Raising a lower bound a few operators at a time: 5 electrons in 4 orbitals of the radical [NH]OO with its O2–O3 bond stretched to 1.75 Å

The radical H₂NO₂ (SMILES [NH]OO, with its heavy atoms numbered from the left), with its O2–O3 bond stretched from 1.47 to 1.75 Å. Bond lengths in Å: N–O2 1.27. We keep 5 electrons in 4 atom-centred combinations of ROHF/def2-SVP orbitals of the doublet, and freeze the other 20. They are 1 = pz(N), 2 = pz(O2), 3 = p(O2→O3), 4 = p(O3→O2).

Let a_p and b_p remove an up and a down electron from orbital p, and E_pq = a_p†a_q + b_p†b_q. Then H = Σ h_pq E_pq + ½ Σ (pq|rs) (E_pq E_rs − δ_qr E_ps) is defined by these rounded integrals, with h_pq = h_qp and (pq|rs) = (qp|rs) = (rs|pq). Any others are set to zero. That can drop small repulsion integrals, apart from their mean field, which we add to h. With that and the rounding, this H is only a model of the active space. Energies are in millihartree.
h11 = −1873, h22 = −2740, h33 = −2782, h44 = −1890, h12 = −131, h34 = −173
(11|11) = 707, (11|22) = 362, (11|33) = 362, (11|44) = 229, (22|22) = 818, (22|33) = 737, (22|44) = 324, (33|33) = 840, (33|44) = 375, (44|44) = 791
(12|12) = 4, (13|13) = 2, (14|14) = 2, (23|23) = 45, (34|34) = 9
(11|34) = −13, (22|12) = −3, (22|34) = −9, (33|12) = −5, (33|34) = −4, (44|34) = 3
(13|23) = −2

E₀ is the lowest energy of this finite-basis H for 5 electrons with total spin 1/2. ⟨H⟩ is linear in the moments γ_pq = ⟨E_pq⟩ and Γ(pq|rs) = ⟨E_pq E_rs⟩ − δ_qr γ_ps, the spin-free one- and two-electron reduced density matrices (RDMs). As H is real, we can take the state to be real, with γ_pq = γ_qp and Γ(pq|rs) = Γ(rs|pq) = Γ(qp|sr). Minimizing ⟨H⟩ over all values of the moments that meet a chosen set of necessary conditions is a semidefinite program, and gives a lower bound (the variational 2-RDM method, or bootstrap).

Our operators are the excitations E_pq, the triplet excitations M_pq = √6 b_p†a_q, the singlet pairs S_pq = b_q a_p + b_p a_q, the triplet pairs T_pq = √6 a_q a_p, the hole pairs S† and T†, and c_p = √2 a_p and c†. The square roots only clear fractions. Averaging a state over all directions of its spin leaves γ and Γ unchanged, so we always do so, for trial states too. Then γ and Γ determine the averages of our operators' products. Normal ordering gives
⟨E_pq†E_rs⟩ = δ_pr γ_qs + Γ(qp|rs)
⟨M_pq†M_rs⟩ = 3δ_pr γ_qs − Γ(qp|rs) − 2Γ(qs|rp)
⟨S_pq†S_rs⟩ = Γ(pr|qs) + Γ(ps|qr)
For holes, add 2δ_pq w_rs + 2δ_rs w_pq − δ_ps w_rq − δ_rq w_ps to each Γ(pq|rs), where w = δ − γ.

The N-representability conditions that we impose are:
- Sum rules, two for the number of electrons and one for the total spin: Σ γ_pp = 5, Σ_r Γ(pq|rr) = 4γ_pq and Σ Γ(pq|qp) = −4.
- Box bounds: 0 ≤ γ_pp ≤ 2, 0 ≤ Γ(pp|qq) ≤ 4, and any other γ is within ±1 and Γ within ±2.
- ⟨A†A⟩ ≥ 0 for each single operator A above.
- The square O†O has ⟨O†O⟩ ≥ 0 for every real combination O of the operators in a chosen basis, so that their moment matrix ⟨A†B⟩ is positive semidefinite. It has a block for each type of operator, and the constant 1 counts as type E. Complete blocks give the P (S, T), Q (S†, T†) and G (E, M) conditions.

This H is small enough to diagonalize, so we do that first. To make a trial state, we take the main kets of the exact lowest state, and optimize and round their amplitudes. This trial state, which we don't normalize, gives an upper bound. In its kets, pq creates the singlet pair a_p†b_q† + a_q†b_p†, pp creates a_p†b_p†, and a lone p creates a_p†.
ψ = 50|22 34 1⟩ + 31|22 44 1⟩ + 29|22 33 1⟩ − 21|11 34 2⟩ − 15|11 33 2⟩ − 10|11 44 2⟩ − 2|11 23 4⟩ − 2|33 44 1⟩
Its energy is U ≈ −7737.811, and its correlation energy, counted from the determinant of its most occupied natural orbitals, is 58. The orbitals hold 1.14, 1.86, 1.00 and 1.00 electrons. By the gap we mean U minus the lower bound, and by a gain or loss a rise or fall of the lower bound. We also solve with complete blocks beforehand, and use that bound and E₀ to judge our progress and decide when to stop.

We start from an empty basis, and add 29 operators by a quick search that, after each solve, takes the candidate with the highest estimated gain per operator. That gives this basis:
Block E: 1, E11, E13, E22, E23, E33, E34, E43
Block M: M13, M23, M31, M34, M44
Block S: all but S14 and S24
Block S†: all but S13†, S14†, S23† and S24†
Block c†: c1†, c2†
The bound is then −7747.59.

At each step we look for single operators or small groups that would rule out the current minimizer, and shortlist them, mainly by cheap estimates that use ψ. We try each candidate by solving again, and keep the one that raises the bound most per operator. Those that we show or work through are picked afterwards: the winner, and a sample that favours large gains and violations. Choices are made before rounding, and ties or very near ties are broken arbitrarily. Gains, losses and computed bounds follow from the rounded gaps, so a very small gain or loss shows as zero. Moments, matrix entries, weights and other diagnostics are each rounded from unrounded values, so they can disagree in the last digits, or show as zero when small. Numbers are computed in floating point unless they are called proved. Proved bounds are rounded outwards, and the windows between them come from the printed numbers, as do percentages. By the minimizer we mean the optimal moments, taken near their analytic centre if they aren't unique.

The dual solution is a certificate: it writes ⟨H⟩ as the bound plus nonnegative terms, such as weighted squares. A term's slack is its value in ψ, so the slacks add up to the gap and show where the bound, or ψ, falls short. In a tight certificate, an operator's square can therefore have a large weight only if the operator nearly annihilates ψ. A certificate's split into squares isn't unique, so squares that we quote in different places can come from different splits. If a square averages to −v at the minimizer, forcing it up to zero should raise the bound by about kv²/2, where k is its stiffness. A new operator often gains more than that, since it allows other squares too. One extra solve gives the stiffness of every square: 1/k = gᵀ(∇²Φ)⁻¹g, where g is the gradient of that average with respect to the independent moments, and Φ = −μ Σ log det is the interior-point solver's barrier, summed over the blocks and scalar inequalities, at the central path's point with μ = gap/200.

Step 1. The gap is 9.78. We try 27 candidates, and show 9.
Terms with most slack, taking at most one from each block: the square of E33 + 0.9 E22 + 0.48 E11 − 3.24 + … with weight 281 has 3.2; the square of S23† with weight 47 has 2.3.
(a) The minimizer has Γ(13|41) = 0 (−0.50 in ψ; coefficient 0 in ⟨H⟩), γ11 = 1.156, Γ(11|33) = 1.21, Γ(11|34) = 1.07, Γ(11|44) = 1.10, Γ(13|31) = −0.98 and Γ(14|41) = −0.61. For O = M31 + M41,
⟨O†O⟩ = [3γ11 − 2Γ(11|33) − Γ(13|31)] + [3γ11 − 2Γ(11|44) − Γ(14|41)] − 2[2Γ(11|34) + Γ(13|41)] = 2.03 + 1.88 − 4.28 = −0.37, against 0.40 in ψ.
Adding M41 would give the enlarged matrix the lowest eigenvalue −0.19, whose eigenvector's square has stiffness 0.025, which suggests a gain of less than 0.01. It gains 0.00. The new minimizer satisfies this square mainly by moving Γ(13|41) from 0 to −1.09.
(b) The minimizer has Γ(33|33) = 0.416 (0.27 in ψ), Γ(33|44) = 0.82 (0.73 in ψ), γ33 = 1.048, γ44 = 1.008, Γ(34|43) = 0.648 and Γ(44|44) = 0.293. For O = M33 + 0.9 M44,
⟨O†O⟩ = [3γ33 − 3Γ(33|33)] + 0.81[3γ44 − 3Γ(44|44)] − 1.8[Γ(33|44) + 2Γ(34|43)] = 1.896 + 1.737 − 3.809 = −0.176, against 0.027 in ψ.
Adding M33 would give eigenvalue −0.11 and stiffness 270, so we expect 1.6. It gains 2.68.
Gains from other candidates: E12 → 2.15; E14 → 0.00; M22 → 0.00; M42 → 0.00; S14 → 0.00; S24 → 0.00; T13† and T23† → 1.34.
We keep M33, which flips the spin in p(O2→O3). The sum M33 + M44 is √6 times the spin-lowering operator of p(O2→O3) and p(O3→O2) together, whose spins largely cancel: its square averages to 0.006 in ψ, against 2.2 for M33 alone. The new certificate has M33 in the square of M44 + 0.74 M33 + 0.5 M34, with weight 30.

Step 2. The gap is 7.10. We try 25 candidates, and show 7.
Terms with most slack: the square of S23† with weight 47 has 2.3; the square of E33 + 0.87 E22 + 0.59 E11 − 3.34 + … with weight 421 has 1.6; the square of S11 − 0.86 S12 + 0.21 S22 + 0.04 S33 + … with weight 64 has 1.4.
The minimizer has Γ(23|42) = 0 (−0.82 in ψ; coefficient 0 in ⟨H⟩), γ33 = 1.05, γ34 = 0.86, γ44 = 1, Γ(23|32) = −0.95 and Γ(24|42) = −0.63. For O = E23 − 0.9 E24,
⟨O†O⟩ = [γ33 + Γ(23|32)] + 0.81[γ44 + Γ(24|42)] − 1.8[γ34 + Γ(23|42)] = 0.10 + 0.30 − 1.55 = −1.15, against 0.01 in ψ.
Adding E24 would give eigenvalue −0.64 and stiffness 0.018, so we expect less than 0.01. It gains 0.00. The new minimizer satisfies this square mainly by moving Γ(23|42) from 0 to −0.85.
Other candidates:
add | lowest eigenvector of the enlarged matrix | eigenvalue −v | eigenvector's square in ψ | k | kv²/2 | gain
E21 | 0.8 E21 + 0.4 E34 + 0.3 E43 − 0.3 E22 + … | −0.26 | 0.12 | 0.029 | <0.01 | 0.00
M22 | 0.7 M34 + 0.6 M22 + 0.3 M44 − 0.09 M33 | −1.3 | 0.16 | 0.0055 | <0.01 | 0.40
M24 | 0.7 M24 + 0.6 M23 + 0.3 M13 + … | −0.42 | 0.11 | 0.011 | <0.01 | 0.00
M43 | 0.7 M33 + 0.5 M43 − 0.5 M34 + 0.09 M44 | −0.071 | 0.0033 | 270 | 0.68 | 0.96
S14 | 0.8 S13 − 0.6 S14 − 0.2 S23 | −0.70 | 0.090 | 0.018 | <0.01 | 0.00
T13†, T23† | 0.9 T23† + 0.4 T13† | −0.059 | 0.0024 | 38 | 0.07 | 0.20
We keep M43, which moves an electron from p(O2→O3) to p(O3→O2) and flips its spin.

Step 3. The gap is 6.14. We try 23 candidates, and show 10.
Slack in each block or other part of the certificate, leaving out any that rounds to zero: single operators 2.9, E 1.6, M 0.1, S 1.3, S† 0.2.
(a) The minimizer has Γ(23|42) = 0 (−0.82 in ψ; coefficient 0 in ⟨H⟩), γ22 = 1.84, γ33 = 1.01, γ44 = 0.99, Γ(22|22) = 1.67, Γ(22|34) = 1.56, Γ(33|44) = 0.73, Γ(34|34) = 0.26 and Γ(34|43) = 0.73. For O = M22 + 0.8 M34 + 0.8 M43,
⟨O†O⟩ = [3γ22 − 3Γ(22|22)] + 0.64[3γ44 − 2Γ(33|44) − Γ(34|43)] + 0.64[3γ33 − 2Γ(33|44) − Γ(34|43)] − 3.2[Γ(22|34) + 2Γ(23|42)] − 3.84Γ(34|34) = 0.51 + 0.50 + 0.54 − 4.99 − 1.00 = −4.44, against 0.43 in ψ.
Adding M22 would give eigenvalue −2.0 and stiffness 0.0020, so we expect less than 0.01. It gains 0.74.
(b) The minimizer has γ34 = 0.88, Γ(23|32) = −0.98 and Γ(24|42) = −0.72. For O = E23 − 0.9 E24,
⟨O†O⟩ = [γ33 + Γ(23|32)] + 0.81[γ44 + Γ(24|42)] − 1.8[γ34 + Γ(23|42)] = 0.03 + 0.22 − 1.58 = −1.33, against 0.01 in ψ.
Adding E24 would give eigenvalue −0.73 and stiffness 0.016, so we expect less than 0.01. It gains 0.00.
Gains from other candidates: E14 → 0.00; E21 → 0.01; M11 → 0.58; M24 → 0.00; M41 → 0.00; S14 → 0.00; S23† and S24† → 0.00; T23† and T24† → 0.00.
We keep M22, which flips the spin in pz(O2). The new certificate has M22 in the square of M33 − 0.9 M34 + 0.9 M43 − 0.28 M22 + …, with weight 19, and its cross terms with M22 supply 21 of the coefficient 45 of Γ(23|32) in ⟨H⟩.

Step 4. The gap is 5.40. We try 23 candidates, and show 10.
The minimizer has Γ(14|42) = 0 (−0.18 in ψ; coefficient 0 in ⟨H⟩) and Γ(13|32) = −0.02 (−0.16 in ψ; coefficient −4 in ⟨H⟩, counting every term with this moment). For A = M33, B = M44 and C = M21,
⟨A†A⟩ = 3γ33 − 3Γ(33|33) = 2.19
⟨A†B⟩ = −Γ(33|44) − 2Γ(34|43) = −2.19, ⟨B†B⟩ = 3γ44 − 3Γ(44|44) = 2.19
⟨A†C⟩ = −Γ(12|33) − 2Γ(13|32) = −0.36, ⟨B†C⟩ = −Γ(12|44) − 2Γ(14|42) = −0.34, ⟨C†C⟩ = 3γ11 − 2Γ(11|22) − Γ(12|21) = 0.48
So O = A + B + 0.9C has ⟨O†O⟩ = −0.87, against 0.35 in ψ.
Adding M21 would give eigenvalue −0.31 and stiffness 0.0085, so we expect less than 0.01. It gains 0.00.
Other candidates:
add | eigenvector | −v | in ψ | k | kv²/2 | gain
E24 | 0.8 E23 − 0.6 E24 + 0.2 E13 | −0.054 | 0.0087 | 0.22 | <0.01 | 0.18
M11 | 0.8 M34 + 0.4 M11 + 0.4 M43 − 0.2 M33 + … | −0.79 | 0.55 | 0.0030 | <0.01 | 0.39
M14 | 0.9 M23 + 0.5 M13 − 0.2 M14 + … | −0.047 | 0.051 | 0.017 | <0.01 | 0.00
M24 | 0.7 M23 − 0.6 M24 + 0.3 M13 + … | −0.19 | 0.053 | 0.019 | <0.01 | 0.17
S14 | 0.8 S13 − 0.6 S14 − 0.2 S23 | −0.62 | 0.10 | 0.015 | <0.01 | 0.00
S23†, S24† | 0.9 S23† + 0.3 S24† | −0.026 | 0.015 | 430 | 0.15 | 0.48
T13†, T14†, T24† | 0.7 T14† + 0.6 T24† + 0.4 T13† | −0.74 | 0.084 | 0.0091 | <0.01 | 0.00
T13†, T23† | 0.9 T23† + 0.4 T13† | −0.032 | 0.0022 | 56 | 0.03 | 0.12
T23†, T24† | 0.7 T24† + 0.7 T23† | −0.092 | 0.022 | 53 | 0.22 | 0.16
We keep M11, which flips the spin in pz(N).

Step 5. The gap is 5.01. We try 22 candidates, and show 10.
(a) The minimizer has Γ(12|43) = 0 (0.27 in ψ; coefficient 0 in ⟨H⟩) and Γ(22|34) = 1.55 (1.64 in ψ; coefficient −18 in ⟨H⟩). For A = M23, B = M24 and C = M13,
⟨A†A⟩ = 3γ33 − 2Γ(22|33) − Γ(23|32) = 0.36
⟨A†B⟩ = 3γ34 − 2Γ(22|34) − Γ(23|42) = 0.26, ⟨B†B⟩ = 3γ44 − 2Γ(22|44) − Γ(24|42) = 0.12
⟨A†C⟩ = −2Γ(12|33) − Γ(13|32) = −0.67, ⟨B†C⟩ = −2Γ(12|43) − Γ(13|42) = 0, ⟨C†C⟩ = 3γ33 − 2Γ(11|33) − Γ(13|31) = 1.24
So O = A − 0.9B + 0.5C has ⟨O†O⟩ = −0.37, against 0.17 in ψ.
Adding M24 would give eigenvalue −0.18 and stiffness 0.015, so we expect less than 0.01. It gains 0.15.
(b) The minimizer has Γ(12|34) = 0 (0.35 in ψ; coefficient 0 in ⟨H⟩). For A = E21, B = E33, C = E34 and D = E12,
⟨A†A⟩ = γ11 + Γ(12|21) = 0.16
⟨A†B⟩ = Γ(12|33) = 0.40, ⟨B†B⟩ = γ33 + Γ(33|33) = 1.30
⟨A†C⟩ = Γ(12|34) = 0, ⟨B†C⟩ = γ34 + Γ(33|34) = 1.32, ⟨C†C⟩ = γ44 + Γ(34|43) = 1.72
⟨A†D⟩ = Γ(12|12) = 0.00, ⟨B†D⟩ = Γ(12|33) = 0.40, ⟨C†D⟩ = Γ(12|43) = 0, ⟨D†D⟩ = γ22 + Γ(12|21) = 0.84
So O = A − 0.9B + 0.6C + 0.3D has ⟨O†O⟩ = −0.45, against 0.11 in ψ.
Adding E12 and E21 would give eigenvalue −0.35 and stiffness 0.012, so we expect less than 0.01. They gain 0.95, and separately they gain 0.10 and 0.04.
Gains from other candidates: E12 → 0.10; E14 → 0.00; E24 → 0.17; M14 and M24 → 0.15; M21 → 0.02; S13† and S23† → 0.17; S23† and S24† → 0.45; T23† and T24† → 0.15.
We keep E12 and E21.

Step 6. The gap is 4.06. We try 20 candidates, and show 9.
(a) The minimizer has Γ(23|32) = −0.97 (−0.94 in ψ; coefficient 45 in ⟨H⟩) and Γ(22|33) = 1.818 (1.842 in ψ). For A = S23† and B = S24†,
⟨A†A⟩ = 2 − γ22 − γ33 + Γ(22|33) + Γ(23|32) = 0
⟨A†B⟩ = −γ34 + Γ(22|34) + Γ(23|42) = −0.084, ⟨B†B⟩ = 2 − γ22 − γ44 + Γ(22|44) + Γ(24|42) = 0.15
So O = A + 0.4B has ⟨O†O⟩ = −0.043, against 0.015 in ψ.
Adding S23† and S24† would give eigenvalue −0.037 and stiffness 290, so we expect 0.20. They gain 0.37, though neither helps alone.
(b) The minimizer has Γ(12|33) = 0.390 (0.362 in ψ; coefficient −10 in ⟨H⟩) and Γ(13|32) = −0.11 (−0.16 in ψ; coefficient −4 in ⟨H⟩). For A = M23, B = M13 and C = M32,
⟨A†A⟩ = 3γ33 − 2Γ(22|33) − Γ(23|32) = 0.3579
⟨A†B⟩ = −2Γ(12|33) − Γ(13|32) = −0.6700, ⟨B†B⟩ = 3γ33 − 2Γ(11|33) − Γ(13|31) = 1.256
⟨A†C⟩ = −3Γ(23|23) = 0.125, ⟨B†C⟩ = −3Γ(13|23) = −0.01, ⟨C†C⟩ = 3γ22 − 2Γ(22|33) − Γ(23|32) = 2.85
So O = A + 0.53B − 0.04C has ⟨O†O⟩ = −0.0045, against 0.015 in ψ.
Adding M32 would give eigenvalue −0.0045 and stiffness 1600, so we expect 0.02. It gains 0.02.
Gains from other candidates: E14 → 0.00; E24 → 0.00; M12 → 0.01; M21 → 0.01; M42 → 0.00; S13† and S24† → 0.00; T13† and T23† → 0.06.
We keep S23† and S24†. The new certificate has S24† in the square of S23† + 0.25 S24†, with weight 29.

Step 7. The gap is 3.69. We try 18 candidates, and show 9.
Terms with most slack: the square of E33 + 0.81 E22 + 0.52 E11 − 3.08 + … with weight 427 has 0.8; the square of S23† + 0.25 S24† with weight 29 has 0.7; the square of M34 − 0.69 M33 − 0.4 M43 + 0.28 M22 + … with weight 23 has 0.5.
(a) The minimizer has Γ(23|42) = −0.760 (−0.82 in ψ; coefficient 0 in ⟨H⟩), γ33 = 1.010, γ34 = 0.871, γ44 = 1.00, Γ(23|32) = −0.962 and Γ(24|42) = −0.91. For O = E23 − 0.8 E24,
⟨O†O⟩ = [γ33 + Γ(23|32)] + 0.64[γ44 + Γ(24|42)] − 1.6[γ34 + Γ(23|42)] = 0.048 + 0.058 − 0.178 = −0.072, against 0.013 in ψ.
Adding E24 would give eigenvalue −0.057 and stiffness 0.20, so we expect less than 0.01. It gains 0.18.
(b) The minimizer has Γ(23|42) = −0.76 (−0.82 in ψ; coefficient 0 in ⟨H⟩) and Γ(14|32) = 0 (−0.16 in ψ; coefficient 0 in ⟨H⟩). For A = M22, B = M34, C = M43 and D = M12,
⟨A†A⟩ = 3γ22 − 3Γ(22|22) = 0.48
⟨A†B⟩ = −Γ(22|34) − 2Γ(23|42) = −0.08, ⟨B†B⟩ = 3γ44 − 2Γ(33|44) − Γ(34|43) = 0.81
⟨A†C⟩ = −Γ(22|34) − 2Γ(23|42) = −0.08, ⟨B†C⟩ = −3Γ(34|34) = −0.77, ⟨C†C⟩ = 3γ33 − 2Γ(33|44) − Γ(34|43) = 0.82
⟨A†D⟩ = −3Γ(12|22) = −1.09, ⟨B†D⟩ = −Γ(12|43) − 2Γ(13|42) = −0.20, ⟨C†D⟩ = −Γ(12|34) − 2Γ(14|32) = −0.34, ⟨D†D⟩ = 3γ22 − 2Γ(11|22) − Γ(12|21) = 2.52
So O = A + 0.8B + 0.8C + 0.5D has ⟨O†O⟩ = −0.61, against 0.035 in ψ.
Adding M12 would give eigenvalue −0.30 and stiffness 0.0094, so we expect less than 0.01. It gains 0.00.
Gains from other candidates: M14 → 0.00; M21 → 0.00; M42 → 0.00; S13† → 0.15; S13† and S14† → 0.16; T13† and T23† → 0.10; T14† and T24† → 0.00.
We keep E24, which moves an electron from p(O3→O2) to pz(O2). The operator E24 − E23 takes an electron from the antibonding combination of p(O3→O2) and p(O2→O3), φ4 − φ3 (where φ_p is orbital p), which holds only 0.12 electrons. So its square averages to only 0.016 in ψ, against 0.080 for E24 alone. The new certificate has E24 in the square of E23 − 0.64 E24, with weight 5.7.

Step 8. The gap is 3.51. We try 19 candidates, and show 7.
Slack by part: single operators 0.24, E 1.45, M 0.42, S 0.37, S† 1.03.
The off-diagonal moments that lower the minimizer's energy most, relative to ψ, are γ12 = 0.358 (0.346 in ψ; coefficient −262 in ⟨H⟩), Γ(23|23) = −0.046 (−0.016 in ψ; coefficient 45 in ⟨H⟩), Γ(23|32) = −0.952 (−0.935 in ψ; coefficient 45 in ⟨H⟩) and Γ(12|33) = 0.386 (0.362 in ψ; coefficient −10 in ⟨H⟩).
Gains from some candidates: E32 → 0.07; E42 → 0.07; M12 → 0.03; M32 → 0.03; S13† → 0.04; T13† and T23† → 0.07; T14† and T24† → 0.00.
A larger group can help where its members can't. So when progress is slow, we may also add many of a block's operators at once, and repeatedly drop those that the certificate needs least. Of the groups along the way that are small enough for one step (never over 14) and keep over 15% of the gain that the pruning starts with, we take the one that gains most per operator. Blocks that are hardly violated or lack fewer than four operators are left out. A dash means that the operators added gain too little to be worth pruning, or that pruning left no such group.
block | lowest eigenvalue if complete | missing operators | gain from all | group left by pruning | its gain | per operator
E | −0.15 | 6 | 0.10 | – | – | –
M | −0.50 | 7 | 0.46 | M12, M21 | 0.22 | 0.11
T† | −0.21 | 6 | 0.08 | – | – | –
We keep M12 and M21.

Step 9. The gap is 3.29. We try 17 candidates, and show 10.
(a) The minimizer has Γ(12|34) = 0.42 (0.35 in ψ; coefficient 0 in ⟨H⟩) and Γ(12|33) = 0.389 (0.362 in ψ; coefficient −10 in ⟨H⟩). For A = M23, B = M13, C = M14 and D = M42,
⟨A†A⟩ = 3γ33 − 2Γ(22|33) − Γ(23|32) = 0.3368
⟨A†B⟩ = −2Γ(12|33) − Γ(13|32) = −0.628, ⟨B†B⟩ = 3γ33 − 2Γ(11|33) − Γ(13|31) = 1.218
⟨A†C⟩ = −2Γ(12|34) − Γ(14|32) = −0.621, ⟨B†C⟩ = 3γ34 − 2Γ(11|34) − Γ(13|41) = 1.032, ⟨C†C⟩ = 3γ44 − 2Γ(11|44) − Γ(14|41) = 1.35
⟨A†D⟩ = −3Γ(23|24) = −0.185, ⟨B†D⟩ = −Γ(13|24) − 2Γ(14|23) = 0.02, ⟨C†D⟩ = −3Γ(14|24) = −0.01, ⟨D†D⟩ = 3γ22 − 2Γ(22|44) − Γ(24|42) = 2.67
So O = A + 0.35B + 0.2C + 0.1D has ⟨O†O⟩ = −0.013, against 0.028 in ψ.
Adding M14 and M42 would give eigenvalue −0.014 and stiffness 8.6, so we expect less than 0.01. They gain 0.00. The new minimizer satisfies this square mainly by moving Γ(14|23) from −0.01 to −0.50.
(b) The minimizer has Γ(22|33) = 1.818 (1.842 in ψ) and Γ(23|32) = −0.953 (−0.935 in ψ; coefficient 45 in ⟨H⟩). For A = S23† and B = S13†,
⟨A†A⟩ = 2 − γ22 − γ33 + Γ(22|33) + Γ(23|32) = 0.018
⟨A†B⟩ = −γ12 + Γ(12|33) + Γ(13|32) = −0.120, ⟨B†B⟩ = 2 − γ11 − γ33 + Γ(11|33) + Γ(13|31) = 0.46
So O = A + 0.3B has ⟨O†O⟩ = −0.013, against 0.0006 in ψ.
Adding S13† would give eigenvalue −0.013 and stiffness 6300, so we expect 0.53. It gains 0.63.
(c) The minimizer has Γ(14|32) = −0.210 (−0.16 in ψ; coefficient 0 in ⟨H⟩), Γ(23|32) = −0.953 (−0.935 in ψ; coefficient 45 in ⟨H⟩), γ33 = 1.007, γ44 = 1.00 and Γ(14|41) = −0.59. For O = E23 + 0.5 E14,
⟨O†O⟩ = [γ33 + Γ(23|32)] + 0.25[γ44 + Γ(14|41)] + Γ(14|32) = 0.054 + 0.103 − 0.210 = −0.053, against 0.014 in ψ.
Adding E14 would give eigenvalue −0.074 and stiffness 75, so we expect 0.21. It gains 0.28.
Gains from other candidates: M14 → 0.00; M14 and M24 → 0.02; M14 and M32 → 0.00; S14 → 0.03; T13† and T23† → 0.03; T13†, T23† and T24† → 0.23; T13† and T24† → 0.06.
We keep S13†, which puts a singlet pair into pz(N) and p(O2→O3). The operator S13† + 2.5 S23† puts an electron into the combination of orbitals φ1 + 2.5φ2, which already holds 2.00 electrons. So its square averages to only 0.012 in ψ, against 0.44 for S13† alone. The new certificate has S13† in the square of S23† + 0.25 S13† + …, with weight 91, and its cross terms with S13† supply −46 of the coefficient −262 of γ12 in ⟨H⟩.

With 12 operators added, the bound is −7740.474 and the gap is 2.663. We stop here, because little is left to gain in this way.

To judge what completing one block would gain, we can add up kv²/2 over the negative eigenvectors that it would have at the last minimizer:
block | lowest eigenvalue | Σ kv²/2 | gain
E | −0.022 | 0.001 | 0.047
M | −0.041 | 0.006 | 0.103
S | 0 | 0 | 0.000
S† | −0.0073 | 0.016 | 0.008
T | 0.038 | 0 | 0.000
T† | −0.049 | 0.059 | 0.353
Completing every block, which gives all of P, Q and G, would leave a gap of 2.236. Adding the T1 and T2 conditions as well, ⟨O†O + OO†⟩ ≥ 0 for every cubic O, would leave 0.173.

The sum-of-squares certificate for the conditions that we chose, rounded to rational numbers and verified in exact arithmetic, proves E₀ ≥ −7740.475. These are some of its main squares:
weight | operator | slack
486 | E33 + 0.76 E22 + 0.54 E11 − 3.03 + … | 0.77
224 | E11 + 0.36 E21 − 0.29 E12 − 1.43 + … | 0.40
91 | S23† + 0.25 S13† + … | 0.21
27 | S11 − 0.84 S12 + 0.18 S22 + 0.06 S33 + … | 0.39
18 | M33 + 0.83 M43 − 0.82 M34 + 0.67 M22 + … | 0.43
8.4 | S44† + 0.93 S34† + 0.55 S33† − 0.12 S12† | 0.02
The sum E11 + E22 counts the electrons in pz(N) and pz(O2) together, and that number fluctuates much less than its parts: its variance is 0.0020 in ψ, against 0.12 for E22 alone.

With the trial state, we have proved −7740.475 ≤ E₀ ≤ −7737.810, a window of 2.665, or 4.6% of ψ's correlation energy. Our earlier diagonalization gave E₀ ≈ −7737.910, so the lower bound is off by 2.565 and the upper by 0.100.